Local energies for a lattice exciton on an open chain of three sites

The bonds ⟨ij⟩ are 1–2, 2–3. An electron hops with amplitude −t and a hole with −t′. They have energy U on the same site and V on bonded sites. Enclose the lowest eigenvalue E₀ for
  (a) t = 1; t′ = 3; U = −3; V = −1
  (b) t = 1; t′ = 3; U = −4; V = 0
  (c) t = 1; t′ = 1; U = −2; V = 0

Bounds are rounded outwards (lower ones down, upper ones up). Percentages come from the rounded numbers as printed.

(a) Let ψ depend on the particles' sites, in the order named. No off-diagonal element is positive, so by Perron–Frobenius some ground state is nonnegative and has every symmetry. Up to the site permutation (1 3), the amplitudes (with their weights) are ψ₁ on [1,1] (2), ψ₂ on [1,2] (2), ψ₃ on [1,3] (2), ψ₄ on [2,1] (2), ψ₅ on [2,2] (1). The weight w counts the configurations that share an amplitude. H is symmetric for the squared norm Σ wψ², and ⟨H⟩ = Σ wψ(Hψ)/Σ wψ². On the amplitudes, H acts as
  (Hψ)₁ = −3ψ₁ − 3ψ₂ − ψ₄
  (Hψ)₂ = −3ψ₁ − ψ₂ − 3ψ₃ − ψ₅
  (Hψ)₃ = −3ψ₂ − ψ₄
  (Hψ)₄ = −ψ₁ − ψ₃ − ψ₄ − 3ψ₅
  (Hψ)₅ = −2ψ₂ − 6ψ₄ − 3ψ₅
The row sums are −7, −8, −4, −6, −11, so E₀ ≥ −11 (Gershgorin).

For any positive ψ, the lowest level is a weighted average of the entry-by-entry ratios Hψ/ψ, as the overlap of ψ with that nonnegative ground state shows. So the least ratio is a lower bound (Barta), while ⟨H⟩ is an upper bound. ψ = (3, 3, 2, 3, 5) gives Hψ = (−21, −23, −12, −23, −39), with ratios of about −7, −7.67, −6, −7.67, −7.8. The least gives E₀ ≥ −39/5 = −7.8, and ⟨H⟩ = (−126 − 138 − 48 − 138 − 195)/(18 + 18 + 8 + 18 + 25) = −215/29 ≤ −7.4137.

ψ = (9, 10, 6, 11, 19) gives Hψ = (−68, −74, −41, −83, −143), with ratios of about −7.56, −7.4, −6.83, −7.55, −7.53. The least gives E₀ ≥ −68/9 ≥ −7.5556, and ⟨H⟩ = (−1224 − 1480 − 492 − 1826 − 2717)/(162 + 200 + 72 + 242 + 361) = −7739/1037 ≤ −7.4628.

ψ = (42, 45, 25, 52, 90) gives Hψ = (−313, −336, −187, −389, −672), with ratios of about −7.45, −7.47, −7.48, −7.48, −7.47. The least gives E₀ ≥ −389/52 ≥ −7.4808, and ⟨H⟩ = (−26292 − 30240 − 9350 − 40456 − 60480)/(3528 + 4050 + 1250 + 5408 + 8100) ≤ −7.4685.

Hence −7.4808 ≤ E₀ ≤ −7.4685, a gap of 0.28% of the trial energy's depth below the best unsymmetrized configuration (at −3). Numerically (uncertified) E₀ ≈ −7.4686, so the lower bound has over 99% of the slack.

(b) Now
  (Hψ)₁ = −4ψ₁ − 3ψ₂ − ψ₄
  (Hψ)₂ = −3ψ₁ − 3ψ₃ − ψ₅
  (Hψ)₃ = −3ψ₂ − ψ₄
  (Hψ)₄ = −ψ₁ − ψ₃ − 3ψ₅
  (Hψ)₅ = −2ψ₂ − 6ψ₄ − 4ψ₅
The row sums are −8, −7, −4, −5, −12, so E₀ ≥ −12.

ψ = (1, 1, 1, 1, 2) gives Hψ = (−8, −8, −4, −8, −16), with ratios −8, −8, −4, −8, −8. The least gives E₀ ≥ −8, and ⟨H⟩ = (−16 − 16 − 8 − 16 − 32)/(2 + 2 + 2 + 2 + 4) = −22/3 ≤ −7.3333.

ψ = (8, 7, 4, 9, 18) gives Hψ = (−62, −54, −30, −66, −140), with ratios of about −7.75, −7.71, −7.5, −7.33, −7.78. The least gives E₀ ≥ −70/9 ≥ −7.7778, and ⟨H⟩ = (−992 − 756 − 240 − 1188 − 2520)/(128 + 98 + 32 + 162 + 324) = −712/93 ≤ −7.6559.

ψ = (31, 27, 15, 33, 69) gives Hψ = (−238, −207, −114, −253, −528), with ratios of about −7.68, −7.67, −7.6, −7.67, −7.65. The least gives E₀ ≥ −238/31 ≥ −7.6775, and ⟨H⟩ = (−14756 − 11178 − 3420 − 16698 − 36432)/(1922 + 1458 + 450 + 2178 + 4761) ≤ −7.6593.

Hence −7.6775 ≤ E₀ ≤ −7.6593, a gap of 0.50% of the trial energy's depth below the best unsymmetrized configuration (at −4). Numerically E₀ ≈ −7.6594, so the lower bound has over 99% of the slack.

(c) Now
  (Hψ)₁ = −2ψ₁ − ψ₂ − ψ₄
  (Hψ)₂ = −ψ₁ − ψ₃ − ψ₅
  (Hψ)₃ = −ψ₂ − ψ₄
  (Hψ)₄ = −ψ₁ − ψ₃ − ψ₅
  (Hψ)₅ = −2ψ₂ − 2ψ₄ − 2ψ₅
The row sums are −4, −3, −2, −3, −6, so E₀ ≥ −6.

ψ = (1, 1, 1, 1, 2) gives Hψ = (−4, −4, −2, −4, −8), with ratios −4, −4, −2, −4, −4. The least gives E₀ ≥ −4, and ⟨H⟩ = (−8 − 8 − 4 − 8 − 16)/(2 + 2 + 2 + 2 + 4) = −11/3 ≤ −3.6666.

ψ = (8, 7, 4, 7, 15) gives Hψ = (−30, −27, −14, −27, −58), with ratios of about −3.75, −3.86, −3.5, −3.86, −3.87. The least gives E₀ ≥ −58/15 ≥ −3.8667, and ⟨H⟩ = (−480 − 378 − 112 − 378 − 870)/(128 + 98 + 32 + 98 + 225) = −2218/581 ≤ −3.8175.

ψ = (44, 40, 21, 40, 88) gives Hψ = (−168, −153, −80, −153, −336), with ratios of about −3.82, −3.825, −3.81, −3.825, −3.82. The least gives E₀ ≥ −3.825, and ⟨H⟩ = (−14784 − 12240 − 3360 − 12240 − 29568)/(3872 + 3200 + 882 + 3200 + 7744) ≤ −3.8200.

Hence −3.825 ≤ E₀ ≤ −3.8200, a gap of 0.27% of the trial energy's depth below the best unsymmetrized configuration (at −2). Numerically E₀ ≈ −3.82009, so the lower bound has 98% of the slack.